Ground-state energy of a 6:1 mixture of point ions with Z = 1 and 13 in 2 dimensions

Classical point ions of the species P and Q, with charges Z = 1 and 13, fill a plane in the proportions 6:1. The pair energy is Z_i Z_j/r. A rigid background of charge density −1 neutralizes them, so a formula unit takes the area 19. Bound E₀, the infimum of the energy per formula unit P₆Q over all periodic arrangements, with any cell.

Bounds are rounded outwards (lower ones down, upper ones up). Gaps and other differences come from the printed bounds.

Write 1/r = ∫ exp(−τr²) dτ/√(πτ). Each Gaussian is nonnegative and so is its transform, so it contributes at least the larger of 0 and ½[19π/τ − 175], from the mean density and ΣZ² = 175, before the background removes the first term. They cross at τ = (19/175)π. Integrating gives Onsager's smearing bound, E₀ ≥ −2 × 175 × √(19/175) ≥ −115.33.

Neutral crystals can coexist as thick slabs, and their energies add. The table gives Ewald energies per particle. It has the pure crystals and the best compounds tried (overall or for this composition), whose free parameters are tuned within a range.
formula | structure type | if unmixed | change | value, at most
P | triangular | – | – | −1.9605157
Q | triangular | – | – | −91.8936226
PQ | checkerboard | −46.9270692 | −0.18 | −47.1080775
P₂Q | centred honeycomb | −31.9382180 | −0.25 | −32.1886678
P₂Q | double rows (b/a = 2) | −31.9382180 | −0.25 | −32.1858311
P₃Q | centred kagome | −24.4437924 | −0.063 | −24.5064473
P₄Q | squares in squares | −19.9471371 | −0.25 | −20.1925800
P₆Q | triangles in triangles | −14.8081024 | −0.25 | −15.0620880
The lowest combination with the right composition is P₆Q, with E ≤ −105.43461. Here P₆Q is p6mm with a = 4.684, Q at (0, 0), P at (0.422, 0.844).

More generally, replace each pair energy by a smooth h_ij(r) that is no larger. If the matrix of Fourier transforms ĥ_ij(k) is positive semidefinite, the sum of h over all pairs and self-pairs is a sum of squares over k, so keeping k = 0 alone gives E₀ ≥ [Σ n_i n_j ∫(h_ij − v_ij)/19 − Σ n_i h_ii(0)]/2, where n = 6, 1 and v_ij is the true pair energy. A semidefinite program takes h_ij as a Gaussian-smoothed pair energy plus a polynomial in r² times a Gaussian, and interval arithmetic verifies it. Its dual is the relaxed optimum, a set of neighbour shells (uncertified, and counted only above 0.02 neighbours) that no crystal need have. The table has the nearest shell of each kind of pair. Gaps are relative to the size of the upper bound.
method | P around P | Q around P | Q around Q | lower bound | gap | seconds (per Gaussian width)
Gaussians | – | – | – | −115.33 | 9.4% | –
degree 3 | 2.74 at 1.23 | 2.53 at 2.50 | – | −105.547 | 0.11% | 0.4
degree 7 | 2.75 at 1.23 | 2.25 at 2.46 | – | −105.4626 | 0.027% | 0.98
degree 15 | 2.86 at 1.22 | 2.07 at 2.44 | 6.27 at 4.71 | −105.44046 | 0.0055% | 2.1
degree 25 | 2.88 at 1.23 | 2.06 at 2.44 | 6.01 at 4.69 | −105.43823 | 0.0034% | 4.2
So −105.43823 ≤ E₀ ≤ −105.43461. For comparison, P₆Q has 2 P around P at 1.25, 2 Q around P at 2.43 and 6 Q around Q at 4.68.

Do the species mix? For one species with Z = 1 at density 1, the same method proves an energy ε of at least −1.9605158 per particle. By scaling, a fully separated state, whatever its crystals, has E ≥ Σ n Z^(3/2) ε ≥ −103.65672, and the pure crystals above give E ≤ −103.65671. The combination above is lower, so mixing saves between 1.77789 and 1.78152 per formula unit.